Enclosing the natural occupation numbers of cis-HGeOH

HGeOH is a chain H–Ge–O–H′ with dihedral angle τ (0° is cis), with z pointing from Ge to O and H in the yz plane on the +y side. It has Ge–H = 1.63 Å, Ge–O = 1.80 Å, O–H′ = 0.97 Å, ∠HGeO = 96°, ∠H′OGe = 115° and τ = 0°. Ĥ is the Coulomb Hamiltonian of 8 electrons (34 more are frozen) in 8 orbitals: 14a′² 5a″² 15a′² 16a′² of Hartree–Fock (RHF) in cc-pVDZ, and the 4 virtual combinations closest to the STO-3G space. Its rounded integrals define a finite-basis problem, not the continuum one. Energies are in mEh, with totals counted from E(RHF) = −2151.354 Eh. The Fock levels are 14a′ −612 (50% on O), 5a″ −494 (92% on O), 15a′ −478 (59% on O), 16a′ −345 (72% on Ge), 6a″ 117 (92% on Ge), 17a′ 321 (70% on Ge), 18a′ 417 (59% on Ge) and 19a′ 597 (57% on H′). Percentages are uncertified weights of orbitals on atoms and, below, of vectors in excitations i → a of the RHF determinant (only the largest are listed).

ψ is the lowest of 924 ¹A′ states (in Cs), and n₁ ≥ … ≥ n₈ are the eigenvalues of its spin-summed one-electron density matrix. Given sharp floors L under its energy and β under the next level, bound them from the energies E and occupations of trial states φ: Ritz vectors in the Hartree–Fock determinant's Krylov spaces. Bounds are rounded outwards. Widths are taken from the printed bounds; other table entries, intermediate steps and diagnostics use unrounded values.

As an exception, sums of occupations come from their rounded bounds. The margin (±) from Weyl's inequality is rounded up.

The second ¹A′ level (81% 5a″ → 6a″), rounded down, is β = 259. A verified Cholesky factorization of Ĥ − β plus a rank-one term proves that only ψ lies below it (this step needs the whole matrix, and is not timed below). A converged Temple bound gives L ≈ −41.002. By Eckart, the angle between φ and ψ has sin²θ ≤ (E − L)/(β − L). Half of any orbital's occupation is a probability, sin²α, and no measurement separates two states by more than their angle, so α moves by at most θ. By min–max this holds for each n_k.

Krylov 4 lies 1.2317 above L, so θ ≤ arcsin √(1.2317/300.002) ≈ 0.06412. Its n₅ = 0.0283 has α = 0.1192, so ψ's lies between 2 sin²(0.1192 − θ) and 2 sin²(0.1192 + θ), in [0.006, 0.067]. Its n₄ = 1.9687 has α = 1.4453, so ψ's lies between 2 sin²(1.4453 − θ) and 2 sin²(1.4453 + θ), in [1.928, 1.993]. Weyl's inequality with the trace distance gives only n₅ = 0.0283 ± 0.129, which does not even prove it positive. The last column divides by the uncertified true n₅ = 0.0330.
φ | dimension | ms to find φ | E − L | θ ≤ | true θ (uncertified) | n₄ of φ | of ψ | n₅ of φ | of ψ | width/n₅
RHF | 1 | <0.1 | 41.0 | 0.379 | 0.22 | 2 | [1.726, 2] | 0 | [0, 0.274] | 8.3
Krylov 2 | 2 | 1 | 7.00 | 0.154 | 0.11 | 1.9817 | [1.878, 2] | 0.0169 | [0, 0.119] | 3.6
Krylov 4 | 4 | 2 | 1.23 | 0.0642 | 0.051 | 1.9687 | [1.928, 1.993] | 0.0283 | [0.006, 0.067] | 1.8
Krylov 6 | 6 | 3 | 0.294 | 0.0314 | 0.024 | 1.9623 | [1.943, 1.978] | 0.0308 | [0.017, 0.049] | 0.97
Krylov 8 | 8 | 3 | 0.0539 | 0.0135 | 0.010 | 1.9612 | [1.953, 1.969] | 0.0333 | [0.026, 0.041] | 0.45
Krylov 12 | 12 | 5 | 0.00157 | 0.00229 | 0.0017 | 1.9621 | [1.9608, 1.9634] | 0.0332 | [0.0319, 0.0344] | 0.076

With Krylov 12's θ ≤ 0.00229:
occupation | φ's natural orbital | in φ | α | in ψ
n₁ | 79% 14a′ | 1.9922 | 1.5082 | [1.9915, 1.9928]
n₂ | 100% 5a″ | 1.9852 | 1.4845 | [1.9843, 1.9860]
n₃ | 69% 15a′ | 1.9766 | 1.4624 | [1.9755, 1.9776]
n₄ | 88% 16a′ | 1.9621 | 1.4327 | [1.9608, 1.9634]
n₅ | 100% 6a″ | 0.0332 | 0.1291 | [0.0319, 0.0344]
n₆ | 59% 18a′ | 0.0261 | 0.1145 | [0.0250, 0.0272]
n₇ | 54% 17a′ | 0.0197 | 0.0993 | [0.0187, 0.0206]
n₈ | 93% 19a′ | 0.0051 | 0.0504 | [0.00461, 0.00554]

The weak occupations, from n₅ on, add up to [0.0802, 0.0878], while 8 less the others gives [0.0802, 0.0879]. Between 0.02 and 1.98, a common rule for choosing active orbitals, lie n₃ to n₆, and n₇ remains undecided. Lowering L by 0.1 would widen n₅ to [0.024, 0.044], by 1 to [0.010, 0.069] and by 10 to [0, 0.186].

Varying Ge–O, with new orbitals, Krylov 12 gives:
Ge–O | E − L | β − L | θ ≤ | n₄ of φ | of ψ | n₅ of φ | of ψ
1.60 Å | 0.000272 | 377 | 0.000850 | 1.9655 (16a′) | [1.96503, 1.96592] | 0.0320 (6a″) | [0.03155, 0.03242]
1.80 Å | 0.00157 | 300 | 0.00229 | 1.9621 (16a′) | [1.9608, 1.9634] | 0.0332 (6a″) | [0.0319, 0.0344]
2.10 Å | 0.0190 | 207 | 0.00960 | 1.9549 (16a′) | [1.949, 1.961] | 0.0388 (17a′) | [0.033, 0.045]
2.40 Å | 0.0870 | 144 | 0.0247 | 1.9315 (16a′) | [1.912, 1.949] | 0.0673 (17a′) | [0.050, 0.087]
2.90 Å | 0.0990 | 85 | 0.0341 | 1.8563 (16a′) | [1.819, 1.890] | 0.1447 (17a′) | [0.111, 0.182]